Weighted clusters for the spin-1/2 Heisenberg model on a modulated square-octagon lattice, J = (1, −1, 0.2, 0.6)

Spins 1/2 sit on an infinite square-octagon lattice with a periodic pattern of couplings. Its 2D cell has four sites (A1, A2, B1, B2), and B1(0,−1) is B1 shifted by (0,−1) cells. Each cell's six bonds form four symmetry classes:
class 1, J₁ = 1: A1–A2 (making dimers)
class 2, J₂ = −1: A1–B2, A2–B1 (making dimers)
class 3, J₃ = 0.2: B1–B2 (making dimers)
class 4, J₄ = 0.6: A1–B1(0,−1), A2–B2(−1,0) (making dimers)
H = Σ J Sᵢ·Sⱼ counts each bond once, with ħ = 1. Bound the ground-state energy per site, e.

Bounds are rounded outwards (lower ones down, upper ones up). Unless stated otherwise, gaps and percentages come from the printed numbers.

Let c₁, c₂, c₃, c₄ be the means of ⟨S·S⟩ over each class. Then e = 0.25 c₁ − 0.5 c₂ + 0.05 c₃ + 0.3 c₄. Adding angular momenta shows −c₂ ≥ −1/4 on a bond, c₁ + c₄ ≥ −1 on a two-arm star (A1, A2, B1(0,−1)) and c₃ + c₄ ≥ −1 on a two-arm star (B1, B2, A1(0,1)). Multiplying by 0.5, 0.25 and 0.05 and summing gives e ≥ −0.4250.

Any state bounds e from above. These repeat a unit along the given cell vectors, perhaps with commuting or disjoint gates on top, so that interval arithmetic can evaluate them on the infinite lattice.
optimized unit | repeated by | e ≤
four unentangled spins | (1,0) (0,1) | −0.275 + 10⁻⁶
four spins with 6 commuting gates exp(−iθSᶻSᶻ), one a bond, in local axes | (1,0) (0,1) | −0.3349
one 16-site cluster | (2,0) (0,2) | −0.3417
one 16-site cluster joined by three 4-site gates | (2,0) (0,2) | −0.3477

For Anderson's cluster bound, spread one cell's total couplings, 1 for c₁, −2 for c₂, 0.2 for c₃ and 1.2 for c₄, over the matching terms in a cluster, to make an operator W. Averaged over its symmetry copies, ⟨W⟩ = 4e in the ground state, so e ≥ λ/4 for its lowest eigenvalue λ. The weights can be tuned, and other terms added with weights that cancel over equivalent places, since neither changes that average. These are five of 46 clusters tried with tuned weights, each the best trade-off of bound and simplicity in its size range, except IV, picked as a weaker contrast:
I, A1 with its three neighbours and three further sites: A1, B1(0,−1), A2, B2, B1, A2(1,0), B2(−1,0)
II, a class-2 bond with its four neighbours and three further sites: A1, B2, A2, B1, A2(1,0), B1(0,−1), A1(0,1), B2(−1,0), B2(0,−1)
III, a class-2 bond with its four neighbours and five further sites: A1, B2, A2, B1, A2(1,0), B1(0,−1), A1(0,1), A1(1,0), B2(−1,0), B2(0,−1), A2(0,−1)
IV, an octagon with four of its eight neighbours: A1, A2, B2(−1,0), A1(−1,0), B1(−1,−1), B2(−1,−1), A2(0,−1), B1(0,−1), A1(−1,−1), A2(−1,−1), B1, B2
V, A1 with its three neighbours and nine further sites: A1, B1(0,−1), A2, B2, B1, A2(0,−1), A2(1,0), B2(−1,0), B2(0,−1), A1(0,−1), B2(−1,−1), A1(0,1), A1(1,0)

The table has certified lower bounds on e, with the number of free weights in brackets. The gap is from a row's best bound to the best trial state's energy, relative to that energy's magnitude, 0.3477.
cluster | sites | bonds by class | equal weights | tuned weights | added pair terms | added four-site terms | gap | seconds
I | 7 | 1+2+1+3 | −0.3844 | −0.3792 (3) | −0.3787 (7) | −0.3787 (25) | 8.9% | 0.1
II | 9 | 1+2+2+4 | −0.3907 | −0.3731 (5) | −0.3714 (15) | −0.3714 (111) | 6.8% | 0.6
III | 11 | 2+3+2+4 | −0.3948 | −0.3702 (7) | −0.3668 (24) | not run | 5.5% | 0.9
IV | 12 | 2+6+2+4 | −0.4160 | −0.3808 (5) | −0.3721 (9) | not run | 7.0% | 0.7
V | 13 | 3+4+2+5 | −0.3838 | −0.3651 (10) | −0.3618 (38) | not run | 4.1% | 9
On V, tuned weights close 52% of the gap from −0.3838 and added pair terms 9.1%. The 11 sites of III beat the 12 of IV by 0.0053.

Number the sites of V from 1 to 13. Each row's terms share its weight evenly.
for | terms | equal weight | mean in a ground state of that W | tuned weight
c₁ | 1–3 | 1/3 | −0.396 | 0.789
c₁ | 6–10 | 1/3 | −0.478 | 0.154
c₁ | 7–13 | 1/3 | −0.663 | 0.057
c₂ | 1–4 | −0.5 | 0.222 | −0.851
c₂ | 2–6 | −0.5 | 0.216 | −0.742
c₂ | 3–5 | −0.5 | 0.195 | −0.474
c₂ | 9–10 | −0.5 | 0.234 | 0.067
c₃ | 2–9 | 0.1 | −0.393 | 0.144
c₃ | 4–5 | 0.1 | −0.244 | 0.056
c₄ | 1–2 | 0.24 | −0.374 | 0.591
c₄ | 3–8 | 0.24 | −0.492 | 0.275
c₄ | 4–7 | 0.24 | −0.271 | 0.132
c₄ | 5–12 | 0.24 | −0.615 | 0.067
c₄ | 6–11 | 0.24 | −0.438 | 0.135
Equal weights let c₄ be −0.615 on 5–12 but −0.271 on the equivalent 4–7. Tuning gives these two terms the weights 0.067 and 0.13, and both means become −0.401 in a mixture of the tuned W's lowest states. For total Sᶻ = 1/2, 3/2, 5/2, 7/2, 9/2, W's lowest levels are −1.4604, −1.4604, −1.3779, −1.2448, −1.0476, and no other sector goes below the least of them. With these rounded weights, interval Cholesky factorization proves W ≥ −1.4604, so e ≥ −0.3651.

That optimum still tells apart operators that the lattice makes equivalent. Added terms equalize the sets (a), (b) and (c) in turn, each the best of up to four tried, using eight of the 28 further free weights.
set | added terms | mean just before its turn | weight
(a) | S·S on 2–4 | −0.287 | 0.038
(a) | S·S on 2–11 | −0.257 | 0.037
(a) | S·S on 5–8 | −0.363 | −0.075
(b) | S·S on 1–11 | 0.179 | −0.065
(b) | S·S on 2–7 | 0.181 | −0.038
(b) | S·S on 8–12 | 0.224 | 0.052
(b) | S·S on 9–13 | 0.202 | 0.051
(c) | S·S on 1–8 | 0.226 | 0.115
(c) | S·S on 2–3 | 0.223 | −0.145
(c) | S·S on 4–13 | 0.212 | −0.096
(c) | S·S on 10–11 | 0.246 | 0.126
The 14 earlier weights are now 0.797, 0.169, 0.034, −0.646, −0.608, −0.752, 0.006, 0.152, 0.048, 0.528, 0.358, 0.096, 0.074, 0.144. With this rounding, W ≥ −1.4512, so e ≥ −0.3628, a gain of 0.0023. With unrounded weights, the three steps bring 48.9%, 23.6% and 27.5% of the gain. The table's −0.3618 comes from a separate certificate, with all 38 free weights tuned to seven decimals.

The best lower bound is the table's entry for V with added pair terms, whose certificate isn't printed. So −0.3618 ≤ e ≤ −0.3477, which is 0.0727 to 0.0868 below the unentangled state's −0.275. Quantum Monte Carlo on 1024 sites at temperature 1/40 gives an uncertified −0.3524 ± 0.0001, 67% of the way from the lower bound to the upper.
uncertified mean | optimum of cluster V | best trial state | difference × coefficient in e
c₁ | −0.4764 | −0.4903 | −0.0035
c₂ | 0.2117 | 0.2027 | 0.0045
c₃ | −0.3510 | −0.3282 | 0.0011
c₄ | −0.3972 | −0.3579 | 0.0118
The last column adds up to 0.0139, which differs from cluster V's gap of 0.0141 owing to rounding.

Retuning cluster V, without added terms, at other values of J₃ gives these bounds, beside its uncertified means:
J₃ | e ≥ | c₁ | c₂ | c₃ | c₄
−0.4 | −0.3426 | −0.39 | 0.16 | 0.09 | −0.51
−0.2 | −0.3422 | −0.42 | 0.20 | −0.10 | −0.48
0 | −0.3506 | −0.45 | 0.21 | −0.23 | −0.44
0.4 | −0.3850 | −0.51 | 0.21 | −0.44 | −0.36
0.6 | −0.4091 | −0.54 | 0.21 | −0.51 | −0.32
1 | −0.4650 | −0.59 | 0.19 | −0.60 | −0.24
Used as a trial state at another J₃, the original ground state has energy e + (0.25 c₃)(J₃ − 0.2), which can't be below that row's bound. Since e ≤ −0.3477, J₃ = 1 gives c₃ ≥ (−0.4650 + 0.3477)/0.2 ≥ −0.587 and J₃ = −0.2 gives c₃ ≤ (−0.3422 + 0.3477)/(−0.1) ≤ −0.055.